Interstitial ordering on the pyrochlore lattice, with V₁, V₂ and W

The infinite pyrochlore lattice has sites (0,0,0), (1,1,0), (1,0,1), (0,1,1), repeated with periods (2,2,0), (2,0,2) and (0,2,2), with metric R² = x² + y² + z². Each site has an occupation n = 0 or 1, and H = Σ V nᵢnⱼ + Σ W nᵢnⱼnₖ, counting each pair once, with couplings labelled by symmetry class. The particles model guest atoms in the octahedral sites of a spinel framework, ignoring any lower symmetry of the host. W acts on every image of the straight row (0,0,0), (1,1,0), (2,2,0) (3 per site).

class | R² | example | pairs per site
1 | 2 | (0,0,0) to (1,1,0) | 3
2 | 6 | (0,0,0) to (2,−1,1) | 6

Bound the least energy per site E₀ at each filling θ from 0 to 1/2, for (V₁, V₂, W) = (6, 1, 1) and (20, −3, −5).

With spatial averages θ = ⟨n⟩, P = ⟨nᵢnⱼ⟩ and T = ⟨nᵢnⱼnₖ⟩, the energy per site is E = 3V₁P₁ + 6V₂P₂ + 3WT. An inequality that holds in every state of a small cluster can be averaged over all the cluster's symmetry images. That makes it a linear constraint on these moments in any configuration, periodic or not. Below, a, b, c, … are the values on a cluster's sites, in order, and brackets give the classes of their pairs. Coexisting domains of two structures attain the chord between their points (θ, E). Kanamori's method proves a chord to be E₀ by writing E minus the chord as a sum of nonnegative terms.

For (6, 1, 1), E = 18P₁ + 6P₂ + 3T. A search of periodic cells suggests these structures, with moments (θ, P₁, P₂, T):
I: the empty lattice; (0, 0, 0, 0); E = 0
II: particles only where x + y − z ≡ 2 mod 4 (4-site cell); (1/4, 0, 0, 0); E = 0
III: particles only where 3y + z ≡ 0, 2 mod 6 (12-site cell); (1/3, 1/18, 1/18, 0); E = 4/3
IV: particles only where x ≡ 0 mod 2 (4-site cell); (1/2, 1/6, 1/6, 1/6); E = 9/2

Chord I–II is exact, as E = 18P₁ + 6P₂ + 3T ≥ 0.
On the tetrahedron a (−1,−1,0), b (0,0,0), c (1,0,1), d (0,1,1) [ab, bc, bd, cd in class 1; ac, ad in 2], the integer N = a+b+c+d has ⟨N⟩ = 4θ and ⟨N²⟩ = 4θ + 8P₁ + 4P₂, so (N−1)(N−2) ≥ 0 gives L₁ = 1 − 4θ + 4P₁ + 2P₂ ≥ 0.
On the regular tetrahedron a (0,0,0), b (1,1,0), c (1,0,1), d (0,1,1) [all pairs in class 1], N = a+b+c+d has ⟨N⟩ = 4θ and ⟨N²⟩ = 4θ + 12P₁, so (N−1)(N−2) ≥ 0 gives L₂ = 1 − 4θ + 6P₁ ≥ 0.
Chord II–III is exact, as E − (16θ − 4) = 3L₁ + L₂ + 3T ≥ 0.
On a (2,1,−1), b (1,2,−1), c (0,0,0), d (1,1,0), e (2,2,0), f (1,0,1), g (0,1,1), add these lines, whose means follow the arrows:
  −2(a + b + c + e + f + g) − 3d → −15θ
  ab + ad + ae + bd + be + cd + cf + cg + de + df + dg + fg → 12P₁
  ac + af + bc + bg + ef + eg → 6P₂
  adg + bdf + cde → 3T
Over 2⁷ states the least sum is −4, so L₃ = 4 − 15θ + 12P₁ + 6P₂ + 3T ≥ 0.
Chord III–IV is exact, as E − (19θ − 5) = L₂ + L₃ ≥ 0.

So at chemical potential μ the ground state has θ = 1/4 for 0 < μ < 16 and θ = 1/3 for 16 < μ < 19. A linear program at fixed θ also bounds E₀, starting from the range that the one-site moment leaves each term alone (Fréchet's inequalities). The table gives its bound at the θ of II, III and IV as larger clusters are admitted, and the worst gap there, relative to the 15/8 by which IV beats a random arrangement with the same θ, which has E = 51/8.

θ | 1/4 | 1/3 | 1/2 | gap
each term alone (Fréchet) | 0 | 0 | 0 | 240%
plus L on ≤ 4 sites | 0 | 4/3 | 4 | 27%
plus L on ≤ 7 sites | 0 | 4/3 | 9/2 | 0

For (20, −3, −5), E = 60P₁ − 18P₂ − 15T. The candidates are:
I: θ = 0, E = 0
V: particles only at (0,0,0), (2,3,1), (3,1,2), (1,2,3), with periods (4,0,0), (0,4,0), (0,0,4) (16-site cell); (1/4, 0, 1/8, 0); E = −9/4
VI: particles only where x − z ≡ 0 mod 3 (12-site cell); (1/3, 1/18, 1/6, 1/18); E = −1/2
VII: particles only where 5x + 3y + z ≡ 0, 2, 6, 10 mod 12 (12-site cell); (1/2, 1/6, 5/18, 1/9); E = 10/3

On (0,0,0), (1,1,0), (2,−1,1) [ab in 1; ac, bc in 2], (a+b−c)(a+b−c−1) ≥ 0 gives L₄ = θ + P₁ − 2P₂ ≥ 0.
On (0,0,0), (1,1,0), (2,2,0) [ab, bc in class 1; abc in T], ⟨ab(1−c) + bc(1−a)⟩ = 2P₁ − 2T, so L₅ = P₁ − T ≥ 0.
Chord I–V is exact, as E + 9θ = 9L₄ + 15L₅ + 36P₁ ≥ 0.
On a (2,1,−1), b (0,0,0), c (1,1,0), d (2,2,0), e (1,0,1), f (0,1,1), add:
  a + d − (b + c + f) → −θ
  2(be + ef) + ac + ad + bc + bf + cd + cf → 10P₁
  −(ab + df) − 2(ae + de) → −6P₂
  −2(acf + bcd) → −4T
Over 2⁶ states the least sum is −1, so L₆ = 1 − θ + 10P₁ − 6P₂ − 4T ≥ 0.
Chord V–VI is exact, as E − (21θ − 15/2) = (9/2)L₂ + 3L₅ + 3L₆ ≥ 0.
On a (0,0,0), b (1,1,0), c (2,2,0), d (1,0,1), e (0,1,1), add:
  c − (a + b + d + e) → −3θ
  2de + ab + ad + ae + bd + be → 7P₁
  −(cd + ce) → −2P₂
  −abc → −T
Over 2⁵ states the least sum is −1, so L₇ = 1 − 3θ + 7P₁ − 2P₂ − T ≥ 0.
On a cluster of 18 sites, optimized weights (not listed), checked on all 2¹⁸ states, give L₈ = 4 − 7θ + 34P₁ − 16P₂ − 15T ≥ 0.
Chord VI–VII is not proved: E − (23θ − 115/14) = (37/14)L₂ + (15/7)L₇ + (6/7)L₈ ≥ 0 falls 1/21 short.
So θ = 1/4 for −9 < μ < 21. This leaves out the structures next to an unproved chord. At θ = 1/2 the linear program's bound, with Fréchet's inequalities always kept, drops from 23/7 to 90/29 without L₂, 42/13 without L₇ and 3 without L₈. No other single L matters there.

The searches whose results were kept took 2 s.